4-state Potts model on the rhombohedral lattice of chains, with J₁, J₂, J₃ and J₄

The infinite rhombohedral lattice of chains consists of the integer points (x, y, z) with x − y ≡ z mod 3, with metric R² = 10x² + 10xy + 10y² + z². Each site has one of 4 colours s, and H = Σ J δ(sᵢ, sⱼ), counting each pair once, with couplings labelled by symmetry class.

class | R² | example | pairs per site
1 | 9 | (0,0,0) to (0,0,3) | 1
2 | 11 | (0,0,0) to (1,0,1) | 3
3 | 14 | (0,0,0) to (0,1,2) | 3
4 | 26 | (0,0,0) to (1,0,4) | 3

Bound the ground-state energy per site, E₀, for (J₁, J₂, J₃, J₄) = (−6, −5, 3, 2), (−10, 3, −6, 3) and (4, −3, 2, −2).

With spatial averages P = ⟨δ(sᵢ, sⱼ)⟩, the energy per site is E = J₁P₁ + 3J₂P₂ + 3J₃P₃ + 3J₄P₄. An inequality that holds in every state of a small cluster can be averaged over all the cluster's symmetry images. That makes it a linear constraint on these moments in any configuration, periodic or not. Below, a, b, c, … are the values on a cluster's sites, in order, and brackets give the classes of their pairs. Each step adds a constraint that the last optimum violates, and minimizes E again. The steps were picked from a wider search, with the final certificate known.

For (−6, −5, 3, 2), E = −6P₁ − 15P₂ + 9P₃ + 6P₄. Term by term, E ≥ −21 at the moments (P₁, P₂, P₃, P₄) = (1, 1, 0, 0).
On the triangle a (0,0,0), b (1,0,1), c (0,1,2) [ab, bc in class 2; ac in 3], weights 1, −1, 1 give ⟨Σ N²⟩ = 3 − 4P₂ + 2P₃ ≥ 1, or L₁ = 1 − 2P₂ + P₃ ≥ 0. Here N is the total weight of the sites of one colour, and 4 integers with a given sum have the least Σ N² when as equal as possible. It was −1 at the last optimum; now linear programming gives E ≥ −27/2 at (1, 1/2, 0, 0).
On the triangle a (0,0,−3), b (0,0,0), c (1,0,1) [ab in 1; bc in 2; ac in 4], weights 1, −1, 1 give ⟨Σ N²⟩ = 3 − 2P₁ − 2P₂ + 2P₄ ≥ 1, or L₂ = 1 − P₁ − P₂ + P₄ ≥ 0. It was −1/2; now E ≥ −21/2 at (1, 1/2, 0, 1/2).
On the tetrahedron a (0,1,−1), b (0,0,0), c (1,0,1), d (0,0,3) [bd in 1; ab, bc in 2; ac, cd in 3; ad in 4], weights 1, −1, 1, 1 give ⟨Σ N²⟩ = 4 − 2P₁ − 4P₂ + 4P₃ + 2P₄ ≥ 1+1, or L₃ = 1 − P₁ − 2P₂ + 2P₃ + P₄ ≥ 0. It was −1/2; now E ≥ −9 at (1, 2/3, 1/3, 2/3).
On a (0,1,−1), b (0,0,0), c (1,0,1), d (0,1,2), e (0,0,3) [ad, be in 1; ab, bc, cd, de in 2; ac, bd, ce in 3; ae in 4], weights 1, −1, 1, −1, 1 give ⟨Σ N²⟩ = 5 − 4P₁ − 8P₂ + 6P₃ + 2P₄ ≥ 1, or L₄ = 2 − 2P₁ − 4P₂ + 3P₃ + P₄ ≥ 0. It was −1; now E ≥ −33/4 at (1/4, 3/4, 1/2, 0).
The certificate is E + 33/4 = (9/4)L₁ + (3/2)L₂ + (9/4)L₄ + (9/4)P₄, in which no term is negative. From above, a search of periodic cells suggests colour 1 where z ≡ 0, 1, 2, 3 mod 8; otherwise colour 2 (8-site cell). Per cell 2 of 8, 18 of 24, 12 of 24 and 0 of 24 pairs are alike, which matches the optimum, so E₀ = −33/4.
Relative to the ordering energy (a uniformly random configuration’s energy minus this one’s), −3/2 + 33/4 = 27/4, the gap went 189%, 78%, 33%, 11%, 0, and dropping one constraint reopens it to 11% (L₁), 11% (L₂) or 11% (L₄). For general couplings the multipliers are (3J₁ − 9J₂ − 6J₃)/4 on L₁, (−J₁ − 3J₂ − 6J₃)/2 on L₂, (3J₂ + 6J₃ − J₁)/4 on L₄ and (3J₁ + 3J₂ + 6J₃ + 12J₄)/4 on P₄. Varying J₃ alone, the proof holds for 3/2 ≤ J₃ ≤ 7/2. Above 7/2 the structure is beaten by colour 1 where z ≡ 0, 1 mod 6; colour 2 for 4, 5; otherwise colour 3 (6-site cell), with moments (0, 1/2, 0, 0).

For (−10, 3, −6, 3), E = −10P₁ + 9P₂ − 18P₃ + 9P₄. With L₁ to L₄, E ≥ −28 at (1, 0, 1, 0).
On (0,0,0), (1,0,1), (0,0,3) [ac in 1; ab in 2; bc in 3], weights 1, 1, −1 give ⟨Σ N²⟩ = 3 − 2P₁ + 2P₂ − 2P₃ ≥ 1, or L₅ = 1 − P₁ + P₂ − P₃ ≥ 0. It was −1; now E ≥ −37/2 at (1/2, 1/2, 1, 0).
On (1,0,−2), (0,0,0), (0,1,2) [ab, bc in 3; ac in 4], weights 1, −1, 1 give ⟨Σ N²⟩ = 3 − 4P₃ + 2P₄ ≥ 1, or L₆ = 1 − 2P₃ + P₄ ≥ 0. It was −1; now E ≥ −57/4 at (3/4, 1/4, 1/2, 0).
The certificate is E + 57/4 = (1/2)L₂ + (19/2)L₅ + (17/4)L₆ + (17/4)P₄. Take colour 1 where z ≡ 0, 1, 3, 6 mod 8; otherwise colour 2 (8-site cell). Per cell 6 of 8, 6 of 24, 12 of 24 and 0 of 24 pairs are alike, which matches the optimum, so E₀ = −57/4.
Relative to the ordering energy, −5/2 + 57/4 = 47/4, the gap went 117%, 36%, 0, and dropping one constraint reopens it to 1.4% (L₂), 40% (L₅) or 36% (L₆). As P₁ = 3/4 − (1/2)L₂ − (1/2)L₅ + (1/4)L₆ + (1/4)P₄, any configuration within ε of E₀ has 3/4 − ε ≤ P₁ ≤ 3/4 + (1/17)ε.

For (4, −3, 2, −2), E = 4P₁ − 9P₂ + 6P₃ − 6P₄. With L₁ to L₆, E ≥ −21/2 at (0, 1/2, 0, 1).
On the sites of L₂, weights 1, 1, −1 give ⟨Σ N²⟩ = 3 + 2P₁ − 2P₂ − 2P₄ ≥ 1, or L₇ = 1 + P₁ − P₂ − P₄ ≥ 0. It was −1/2; now E ≥ −17/2 at (1/2, 1/2, 0, 1).
The certificate is E + 17/2 = (5/2)L₁ + 4L₇ + (7/2)P₃ + 2(1 − P₄). Take colour 1 where z ≡ 0, 1 mod 4; otherwise colour 2 (4-site cell). Per cell 2 of 4, 6 of 12, 0 of 12 and 12 of 12 pairs are alike, which matches the optimum, so E₀ = −17/2.
Relative to the ordering energy, −5/4 + 17/2 = 29/4, the gap went 28%, 0, and dropping one constraint reopens it to 28% (L₇). Dropping just L₁ costs nothing. For general couplings the multipliers are (−J₁ − 3J₂)/2 on L₁, J₁ on L₇, (J₁ + 3J₂ + 6J₃)/2 on P₃ and −J₁ − 3J₄ on (1 − P₄). Varying J₂ alone, the proof holds for −16/3 ≤ J₂ ≤ −4/3. Above −4/3 the structure is beaten by colour 1 where z ≡ 0 mod 4; colour 2 for 1; colour 3 for 2; otherwise colour 4 (4-site cell), with moments (0, 0, 0, 1).

The searches whose results were kept took 0.4 s.